Power iteration with two-sided bounds for a lattice exciton on an open chain of three sites

The bonds ⟨ij⟩ are 1–2, 2–3. An electron hops with amplitude −t and a hole with −t′. They have energy U on the same site and V on bonded sites. Enclose the lowest eigenvalue E₀ for
  (a) t = 1; t′ = 3; U = −4; V = −2
  (b) t = 2; t′ = 3; U = −3; V = −1
  (c) t = 1; t′ = 1; U = −6; V = −1
  (d) t = 3; t′ = 3; U = −4; V = −1

Bounds are rounded outwards (lower ones down, upper ones up). Percentages come from the rounded numbers as printed.

(a) Let ψ depend on the particles' sites, in the order named. No off-diagonal element is positive, so by Perron–Frobenius some ground state is nonnegative and has every symmetry. Up to the site permutation (1 3), the amplitudes (with their weights) are ψ₁ on [1,1] (2), ψ₂ on [1,2] (2), ψ₃ on [1,3] (2), ψ₄ on [2,1] (2), ψ₅ on [2,2] (1). The weight w counts the configurations that share an amplitude. H is symmetric for the squared norm Σ wψ², and ⟨H⟩ = Σ wψ(Hψ)/Σ wψ². On the amplitudes, H acts as
  (Hψ)₁ = −4ψ₁ − 3ψ₂ − ψ₄
  (Hψ)₂ = −3ψ₁ − 2ψ₂ − 3ψ₃ − ψ₅
  (Hψ)₃ = −3ψ₂ − ψ₄
  (Hψ)₄ = −ψ₁ − ψ₃ − 2ψ₄ − 3ψ₅
  (Hψ)₅ = −2ψ₂ − 6ψ₄ − 4ψ₅

For any positive ψ, E₀ lies between the least and the greatest ratio Hψ/ψ (Collatz–Wielandt), taken entry by entry. A well-chosen constant minus H amplifies the ground state. Apply −H repeatedly, removing common factors. Each row gives valid bounds, rounded outwards, with the first entry that sets each, and the best are kept:
ψ | Hψ | least ratio | greatest ratio
(1, 1, 1, 1, 1) | (−8, −9, −4, −7, −12) | −12.0000 (ψ₅) | −4.0000 (ψ₃)
(8, 9, 4, 7, 12) | (−66, −66, −34, −62, −108) | −9.0000 (ψ₅) | −7.3333 (ψ₂)
(33, 33, 17, 31, 54) | (−262, −270, −130, −274, −468) | −8.8388 (ψ₄) | −7.6470 (ψ₃)
(131, 135, 65, 137, 234) | (−1066, −1092, −542, −1172, −2028) | −8.6667 (ψ₅) | −8.0888 (ψ₂)
The last ψ has ⟨H⟩ = −1440272/171516 ≤ −8.3973.

Hence −8.6667 ≤ E₀ ≤ −8.3973, a gap of 6.1% of the trial energy's depth below the best unsymmetrized configuration (at −4). Numerically (uncertified) E₀ ≈ −8.4193, so the lower bound has 92% of the slack.

(b) Now
  (Hψ)₁ = −3ψ₁ − 3ψ₂ − 2ψ₄
  (Hψ)₂ = −3ψ₁ − ψ₂ − 3ψ₃ − 2ψ₅
  (Hψ)₃ = −3ψ₂ − 2ψ₄
  (Hψ)₄ = −2ψ₁ − 2ψ₃ − ψ₄ − 3ψ₅
  (Hψ)₅ = −4ψ₂ − 6ψ₄ − 3ψ₅

Apply −H repeatedly:
ψ | Hψ | least ratio | greatest ratio
(1, 1, 1, 1, 1) | (−8, −9, −5, −8, −13) | −13.0000 (ψ₅) | −5.0000 (ψ₃)
(8, 9, 5, 8, 13) | (−67, −74, −43, −73, −123) | −9.4616 (ψ₅) | −8.2222 (ψ₂)
(67, 74, 43, 73, 123) | (−569, −650, −368, −662, −1103) | −9.0685 (ψ₄) | −8.4925 (ψ₁)
The last ψ has ⟨H⟩ = (−76246 − 96200 − 31648 − 96652 − 135669)/(8978 + 10952 + 3698 + 10658 + 15129) ≤ −8.8316.

Hence −9.0685 ≤ E₀ ≤ −8.8316, a gap of 4.1% of the trial energy's depth below the best unsymmetrized configuration (at −3). Numerically E₀ ≈ −8.8391, so the lower bound has 97% of the slack.

(c) Now
  (Hψ)₁ = −6ψ₁ − ψ₂ − ψ₄
  (Hψ)₂ = −ψ₁ − ψ₂ − ψ₃ − ψ₅
  (Hψ)₃ = −ψ₂ − ψ₄
  (Hψ)₄ = −ψ₁ − ψ₃ − ψ₄ − ψ₅
  (Hψ)₅ = −2ψ₂ − 2ψ₄ − 6ψ₅

Apply −1 − H repeatedly:
ψ | Hψ | least ratio | greatest ratio
(1, 1, 1, 1, 1) | (−8, −4, −2, −4, −10) | −10.0000 (ψ₅) | −2.0000 (ψ₃)
(7, 3, 1, 3, 9) | (−48, −20, −6, −20, −66) | −7.3334 (ψ₅) | −6.0000 (ψ₃)
(41, 17, 5, 17, 57) | (−280, −120, −34, −120, −410) | −7.1930 (ψ₅) | −6.8000 (ψ₃)
(239, 103, 29, 103, 353) | (−1640, −724, −206, −724, −2530) | −7.1672 (ψ₅) | −6.8619 (ψ₁)
The last ψ has ⟨H⟩ = −1987246/282969 ≤ −7.0228.

Hence −7.1672 ≤ E₀ ≤ −7.0228, a gap of 14% of the trial energy's depth below the best unsymmetrized configuration (at −6). Numerically E₀ ≈ −7.0420, so the lower bound has 87% of the slack.

(d) Now
  (Hψ)₁ = −4ψ₁ − 3ψ₂ − 3ψ₄
  (Hψ)₂ = −3ψ₁ − ψ₂ − 3ψ₃ − 3ψ₅
  (Hψ)₃ = −3ψ₂ − 3ψ₄
  (Hψ)₄ = −3ψ₁ − 3ψ₃ − ψ₄ − 3ψ₅
  (Hψ)₅ = −6ψ₂ − 6ψ₄ − 4ψ₅

Apply −1 − H repeatedly:
ψ | Hψ | least ratio | greatest ratio
(1, 1, 1, 1, 1) | (−10, −10, −6, −10, −16) | −16.0000 (ψ₅) | −6.0000 (ψ₃)
(9, 9, 5, 9, 15) | (−90, −96, −54, −96, −168) | −11.2000 (ψ₅) | −10.0000 (ψ₁)
(81, 87, 49, 87, 153) | (−846, −936, −522, −936, −1656) | −10.8236 (ψ₅) | −10.4444 (ψ₁)
The last ψ has ⟨H⟩ = (−137052 − 162864 − 51156 − 162864 − 253368)/(13122 + 15138 + 4802 + 15138 + 23409) ≤ −10.7151.

Hence −10.8236 ≤ E₀ ≤ −10.7151, a gap of 1.6% of the trial energy's depth below the best unsymmetrized configuration (at −4). Numerically E₀ ≈ −10.7178, so the lower bound has 98% of the slack.